Casimir bounds for Fe₁₁ as a wheel of 10 with spokes to alternate sites

All 11 sites are Fe³⁺ (s = 5/2). H = Σ J Sᵢ·Sⱼ over 15 bonds (model values, cm⁻¹):
J = 40 on 1–11, 3–11, 5–11, 7–11, 9–11
J = 30 on 1–2, 3–4, 5–6, 7–8, 9–10
J = 20 on 1–10, 2–3, 4–5, 6–7, 8–9
Bound E₀, the lowest of its 3.6×10⁸ energies, by splitting H into solvable pieces.

Bounds are rounded outwards (lower ones down, upper ones up). Gaps, the slack and its shares come from the printed numbers.

If H is a sum of pieces, E₀ is at least the sum of their lowest eigenvalues. S(A) sums the spins on the sites A, so S(A)² = Σ s(s+1) + 2Σ Sᵢ·Sⱼ. Two such spins of sizes a and b, coupled to c (written a ⊗ b → c), have S(A)·S(B) = [c(c+1) − a(a+1) − b(b+1)]/2. Images are under the 5 symmetries generated by (1 3 5 7 9)(2 4 6 8 10).

Minimizing each bond, E₀ ≥ −5×30×(5/2)×(5/2 + 1) − 5×20×(5/2)×(5/2 + 1) − 5×40×(5/2)×(5/2 + 1) = −3937.5. That would need S₁₁·S(1,3,5,7,9) = −5×8.75 = −43.75, below its minimum −33.75.

A star is a site with some of its neighbours. A linear program shares the couplings among stars:
  10 S₁₁·S(1,3,5,7,9) ≥ −10×(5/2)×(25/2 + 1) = −337.5
  20 S₁·S(2,10,11) ≥ −20×(5/2)×(15/2 + 1) = −425; likewise S₃·S(2,4,11), S₅·S(4,6,11), S₇·S(6,8,11) and S₉·S(8,10,11)
  10 S₁·S(2,11) ≥ −10×(5/2)×(5 + 1) = −150; likewise S₃·S(4,11), S₅·S(6,11), S₇·S(8,11) and S₉·S(10,11)
Pairs in several pieces get their full J: 20 + 10 = 30 on 1–2; 20 + 2×10 = 40 on 1–11 (and pairs equivalent by symmetry). So E₀ ≥ −337.5 − 5×425 − 5×150 = −3212.5. Bicliques such as S(1,3)·S(2,11) gain nothing.

Any state's mean energy bounds E₀ from above. A collinear state with 2, 4, 6, 8, 10, 11 down satisfies every bond and gives −5×250 − 5×187.5 − 5×125 = −2812.5. In a coupled state Sᵢ acts as gᵢS(A) (projection theorem), with g = 1 at first. Joining A to B adds the energy K times the product S(A)·S(B), where K = Σ J gᵢgⱼ over the bonds between them:
  Align S(1,3,5,7,9) to 25/2: g = 1/5.
  Align S(2,4,6,8,10) to 25/2: g = 1/5.
  S(1,3,5,7,9) with S₁₁, 25/2 ⊗ 5/2 → 10: product (110 − 168.75 − 8.75)/2 = −33.75, K = 5×40×(1/5) = 40, energy −1350; g scales by (168.75 − 33.75)/110 = 27/22 and −5/22.
  S(1,3,5,7,9,11) with S(2,4,6,8,10), 10 ⊗ 25/2 → 5/2: product (8.75 − 110 − 168.75)/2 = −135, K = 5×30×(1/5)×(27/110) + 5×20×(1/5)×(27/110) = 135/11, energy −18225/11.
So E₀ ≤ −1350 − 18225/11 = −33075/11, with S = 5/2.

method | certified E₀ | relative gap to −3091.2
15 bonds | ≥ −3937.5 | 27%
+ 51 stars | ≥ −3212.5 | 3.9%
+ 5 bicliques | ≥ −3212.5 | 3.9%
+ mixtures of S(A)², S(B)², S(A)·S(B) on pairs, ≤ 6 connected sites, stars or bicliques (<0.1 s) | ≥ −3212.5 | 3.9%
SDP, ⟨O†O⟩ ≥ 0 for O linear in the spins (11 moments, <0.1 s) | ≥ −3937.6 | 27%
SDP, O quadratic (319 moments, 0.4 s) | ≥ −3094.9 | 0.12%
collinear | ≤ −2812.5 | 9.0%
coupled | ≤ −3006.8 | 2.7%
matrix-product state (80 multiplets kept, S = 5/2, 3 s) | ≤ −3091.2 | 0

Uncertified ⟨Sᵢ·Sⱼ⟩, averaged over images, in the matrix-product state (coupled state in brackets): −7.27 (−6.63) on 1–2, −6.81 (−6.63) on 1–10, −6.60 (−6.75) on 1–11. The last split's slack, −3091.2 + 3212.5 = 121.3, divides among its pieces by how far their means in that state (from unrounded correlations) exceed their minima:
piece | mean | minimum | share with images
20 S₁·S(2,10,11) | −413.55 | −425 | 47%
10 S₁·S(2,11) | −138.7 | −150 | 47%
10 S₁₁·S(1,3,5,7,9) | −330.1 | −337.5 | 6%